Freezing one spin at a time: a lower bound for an acyclic C₁₄H₁₆ dianion in the Hubbard model

The neutral parent is C₁₄H₁₆, with the SMILES [CH2]C=CC(=CC=CC=C)C(=C)C([CH2])=C. Its 14 carbons, numbered in that order, have one π orbital each, and the 13 bonds are 1–2–…–9, 10–11, 12–13, 4–10, 10–12 and 12–14. The Hamiltonian is H = −t Σ hᵢⱼ + U Σ nᵢ↑nᵢ↓, where hᵢⱼ = Σσ (c†ᵢσ cⱼσ + h.c.) hops along a bond. Here t = 1 and U = 1, so energies are in units of t.

We bound E₀, the lowest energy of this finite lattice model with 16 π electrons, from below using only 14×14 matrices.

Bounds are rounded outwards (lower ones down, upper ones up), unless marked “about”. Gaps and percentages come from the printed numbers.

The Hückel levels are ±2.219, ±1.764, ±1.585, ±1.204, ±0.876, ±0.483 and 0 (twice), so 16 free electrons close a shell below a gap of 0.483. Minimizing the one-body part and the interaction separately gives about −14.26. From above, the best determinant found gives −11.6053 and a matrix-product state of bond dimension 200 gives E₀ ≤ −11.8651, a correlation energy of 0.2598.

Every multiplet has a state with eight electrons of each spin. Write H = H↑ + H↓, where H↑ has the up spins' one-body terms and half of the interaction. The down electrons don't move in H↑ (a Falicov–Kimball model), so its minimum is found by freezing them on eight atoms, raising those by 0.5, and filling the lowest eight levels. H↓ has the same minimum. There are 3,003 patterns, in 2,211 symmetry classes, and all were bounded in interval arithmetic in 0.2 s. These are the lowest eight and the highest two. A bond is cut if just one of its ends holds a frozen electron.

frozen on | equivalent patterns | bonds cut | moving electrons there | energy ≥
{2, 4, 5, 6, 8, 10, 11, 12} | 1 | 8 | 3.59 | −6.2141
{2, 4, 6, 7, 8, 10, 11, 12} | 1 | 8 | 3.60 | −6.2111
{2, 3, 4, 6, 8, 10, 11, 12} | 1 | 8 | 3.61 | −6.2098
{2, 4, 6, 8, 9, 10, 11, 12} | 1 | 9 | 3.63 | −6.2041
{1, 2, 4, 6, 8, 10, 11, 12} | 1 | 9 | 3.64 | −6.2026
{2, 4, 5, 6, 7, 8, 11, 12} | 1 | 9 | 3.65 | −6.1770
{2, 3, 4, 5, 6, 8, 11, 12} | 1 | 9 | 3.66 | −6.1730
{2, 4, 6, 7, 8, 9, 11, 12} | 1 | 10 | 3.67 | −6.1718
{1, 3, 4, 5, 7, 9, 13, 14} | 1 | 9 | 4.54 | −5.7486
{1, 3, 5, 6, 7, 9, 13, 14} | 1 | 8 | 4.56 | −5.7438

With {2, 4, 5, 6, 8, 10, 11, 12} frozen, the filled levels are −1.823, −1.473, −1.346, −0.893, −0.563, −0.228, 0 and 0.112, and the next is 0.813. Before rounding, the filled levels add up to the table's first energy, so E₀ ≥ 2×(−6.2141) = −12.4282. That closes 76% of the distance from −14.26 to the upper bound and leaves 217% of the correlation energy.

Nothing yet makes the frozen and the moving electrons share one density, as the two spins do at Sᶻ = 0 in any multiplet. Adding Σ wᵢ(nᵢ↑ − nᵢ↓) to H↑ and subtracting it from H↓ leaves H unchanged, and keeps the halves mirror images. A moving electron now pays wᵢ and a frozen one −wᵢ. The table gives mean densities per spin and atom for the pattern above, each rounded on its own, and tuned values of w, with w₁ = 0.

equivalent atoms | frozen | moving | trial state | w
1 | 0 | 0.72 | 0.58 | 0
2 | 1 | 0.41 | 0.52 | −0.05
3 | 0 | 0.69 | 0.59 | −0.01
4 | 1 | 0.43 | 0.52 | −0.06
5 | 1 | 0.57 | 0.59 | −0.02
6 | 1 | 0.42 | 0.52 | −0.05
7 | 0 | 0.68 | 0.59 | −0.01
8 | 1 | 0.41 | 0.52 | −0.05
9 | 0 | 0.72 | 0.58 | 0
10 | 1 | 0.51 | 0.50 | −0.05
11 | 1 | 0.42 | 0.52 | −0.03
12 | 1 | 0.43 | 0.54 | −0.06
13, 14 | 0 | 0.80 | 0.72 | 0.06

lowest patterns now | bonds cut | filled levels' sum ≥ | Σw over the pattern | energy ≥
{1, 3, 6, 8, 9, 10, 13, 14} | 11 | −6.0181 | −0.04 | −5.9781
{1, 3, 5, 6, 8, 10, 13, 14} | 12 | −6.0378 | −0.06 | −5.9778
{1, 3, 6, 8, 10, 11, 12, 13} | 9 | −6.1670 | −0.19 | −5.9770
{1, 3, 6, 8, 9, 10, 11, 13} | 9 | −6.1066 | −0.13 | −5.9766
{1, 2, 3, 6, 8, 10, 13, 14} | 10 | −6.0662 | −0.09 | −5.9762
{1, 3, 6, 8, 10, 11, 13, 14} | 11 | −6.0461 | −0.07 | −5.9761

So E₀ ≥ 2×(−5.9781) = −11.9562, and the gap shrinks by 84%, to 35% of the correlation energy. For other U and electron numbers N the same steps give:

U | N | a lowest pattern at w = 0 | bonds cut | E₀ ≥ | with tuned w | E₀ ≤ (determinant)
−4 | 16 | {1, 3, 5, 7, 9, 10, 13, 14} | 13 | −40.683 | −40.153 | −38.042
0.5 | 16 | {2, 4, 5, 6, 8, 10, 11, 12} | 8 | −14.282 | −14.028 | −13.930
2 | 16 | {2, 4, 5, 6, 8, 10, 11, 12} | 8 | −9.043 | −8.283 | −7.033
4 | 16 | {2, 4, 5, 6, 8, 10, 11, 12} | 8 | −3.166 | −2.206 | 0.345
8 | 16 | {2, 4, 6, 7, 8, 10, 11, 12} | 8 | 6.715 | 7.629 | 10.788
16 | 16 | {3, 4, 5, 6, 7, 8, 10, 12} | 5 | 24.014 | 24.657 | 27.708
1 | 14 | {1, 3, 5, 7, 9, 10, 12} | 12 | −13.583 | −13.583 | −12.973
1 | 18 | {2, 3, 4, 5, 6, 7, 8, 10, 12} | 5 | −10.237 | −9.707 | −9.415